Contact forces on a line: energy bounds for AAAABB with masses 2 : 3

Particles on a continuous line, at zero total momentum, have H = Σpᵢ²/2mᵢ − Σgᵢⱼ δ(xᵢ − xⱼ), with ħ = 1, masses m_A = 2 and m_B = 3, and couplings g_AA = 1, g_AB = 3 and g_BB = 1. Like particles are bosons. Bound the bottom E of the spectrum of AAAABB, and test its stability.

Bounds given as decimals are rounded outwards (lower ones down, upper ones up), and decimal values of ε down. Percentages come from the printed numbers.

Pairs. If the kinetic energy is shared out as Σaᵢⱼpᵢⱼ², with pᵢⱼ conjugate to xᵢ − xⱼ, each attractive pair contributes at least −g²/4a. With μ the reduced mass, the naive a = 1/(10μ) drops the pairs' overall motion, and Hall and Post's a = (mᵢ + mⱼ)/(2μΣm) does not. Their optimized version also mixes spectators' momenta into each pᵢⱼ (particles are numbered alphabetically). Percentages are gaps to the best upper bound, relative to its size.
The attractive pairs AA, AB and BB get a = (1/10, 1/12, 1/15) and E ≥ 6 × (−5/2) + 8 × (−27) − 15/4 = −939/4 (158%), or a = (1/7, 25/168, 1/7) and E ≥ 6 × (−7/4) + 8 × (−378/25) − 7/4 ≥ −133.21 (46%). With p₁₂ = (p₁ − p₂)/2, p₁₅ = (p₁ − p₅)/2 − (7/44)(p₂ + p₃ + p₄) − (1/11)p₆ and p₅₆ = (p₅ − p₆)/2, the shares can be a = (0.075353, 0.20102, 0.064198), rounded down, and E ≥ −113.35 (25%).

Orderings. Cut space into the orderings of the particles, and split each contact's g into shares y and y′ for the two orderings that meet there. In one ordering, give the particles numbers u that step up by y from left to right. Completing the squares |∂ᵢΨ + 2mᵢuᵢΨ|², with Σmu shifted to 0, absorbs those shares and leaves the energy ε = −2[Σmu² − (Σmu)²/Σm], so E ≥ min ε. One choice is y = g/2. Another is Barta's, 2mᵢuᵢ = −∂ᵢ ln ψ for ψ = exp(−Σκᵢⱼ|xᵢ − xⱼ|) with κ = μg, and then ε is ψ's local energy. Mirror images are counted together.
Here κ = 1 (AA), 18/5 (AB) and 3/2 (BB).
ordering | ε for y = g/2 | 2mu from ψ | its ε
AAAABB | −1361/28 | −51/5, −41/5, −31/5, −21/5, 129/10, 159/10 | −126.71
AAABAB | −113 | −51/5, −41/5, −31/5, 57/10, 3, 159/10 | −102.23
AAABBA | −1721/28 | −51/5, −41/5, −31/5, 57/10, 87/10, 51/5 | −96.47
AABAAB | −431/4 | −51/5, −41/5, −3/2, 1, 3, 159/10 | −87.83
AABABA | −141 | −51/5, −41/5, −3/2, 1, 87/10, 51/5 | −82.07
AABBAA | −263/4 | −51/5, −41/5, −3/2, 3/2, 41/5, 51/5 | −86.39
ABAAAB | −92 | −51/5, −87/10, −1, 1, 3, 159/10 | −83.51
ABAABA | −487/4 | −51/5, −87/10, −1, 1, 87/10, 51/5 | −311/4
BAAAAB | −263/4 | −159/10, −3, −1, 1, 3, 159/10 | −89.27
Halving is limited by AABABA, where u = (0, 1/2, 2, 7/2, 5, 13/2) and E ≥ −2[393/2 − 42²/14] = −141 (55%). Barta's choice is limited by AAAABB, and gives E ≥ −126.71 (39%).

Best shares. Maximizing min ε, with y + y′ ≥ g at each contact, is a convex problem, whose solution is rounded here. The last column compares its multipliers with the orderings' probabilities in the best one-term trial state shown below, each rounded so that they add up to 1.
ordering | y | ε | probability
AAAABB | 0.5, 0.5, 0.5, 2.533, 0.5 | −91.35 | 0.095 / 0.066
AAABAB | 0.5, 0.5, 1.99, 0.467, 1.506 | −91.29 | 0.117 / 0.101
AAABBA | 0.5, 0.5, 2.218, 0.5, 1.494 | −91.33 | 0.163 / 0.157
AABAAB | 0.5, 1.511, 1.01, 0.5, 1.678 | −91.33 | 0.125 / 0.125
AABABA | 0.5, 1.677, 0.782, 1.134, 1.322 | −91.34 | 0.176 / 0.195
AABBAA | 0.5, 1.866, 0.5, 1.866, 0.5 | −91.32 | 0.094 / 0.100
ABAAAB | 1.068, 1.489, 0.5, 0.5, 1.809 | −91.32 | 0.112 / 0.122
ABAABA | 1.191, 1.323, 0.5, 1.323, 1.191 | −91.31 | 0.081 / 0.095
BAAAAB | 1.932, 0.5, 0.5, 0.5, 1.932 | −91.32 | 0.037 / 0.039
So E ≥ −91.35, and with six decimals in y, E ≥ −91.33 (0.36%, 0.09 s).

Upper bounds. The state exp(−Σ c × gap between neighbours) is continuous if each rate c depends only on the two groups that the gap separates, and an ordering then has weight Π1/c, as does its mirror image.
Barta's ψ has c = 51/5 (A|AAABB), 159/10 (B|AAAAB), 92/5 (AA|AABB), 189/10 (AB|AAAB), 144/5 (BB|AAAA), 123/5 (AAA|ABB) and 199/10 (AAB|AAB), and the weighted mean of its unrounded ε gives E ≤ −90.53. A sum of six such terms gives −91.00 (7.2 s).

Result. The same method bounds the fragments, whose energies are the break-up thresholds. For the whole cluster, −91.33 ≤ E ≤ −91.00. The thresholds obey E(AAABB) ≥ −59.74, E(AAAAB) ≥ −39.85, E(AABB) + E(AA) ≥ −34.76 and E(AAAB) + E(AB) ≥ −30.25, and the rest are no lower than the last, so AAAABB is stable by at least 31.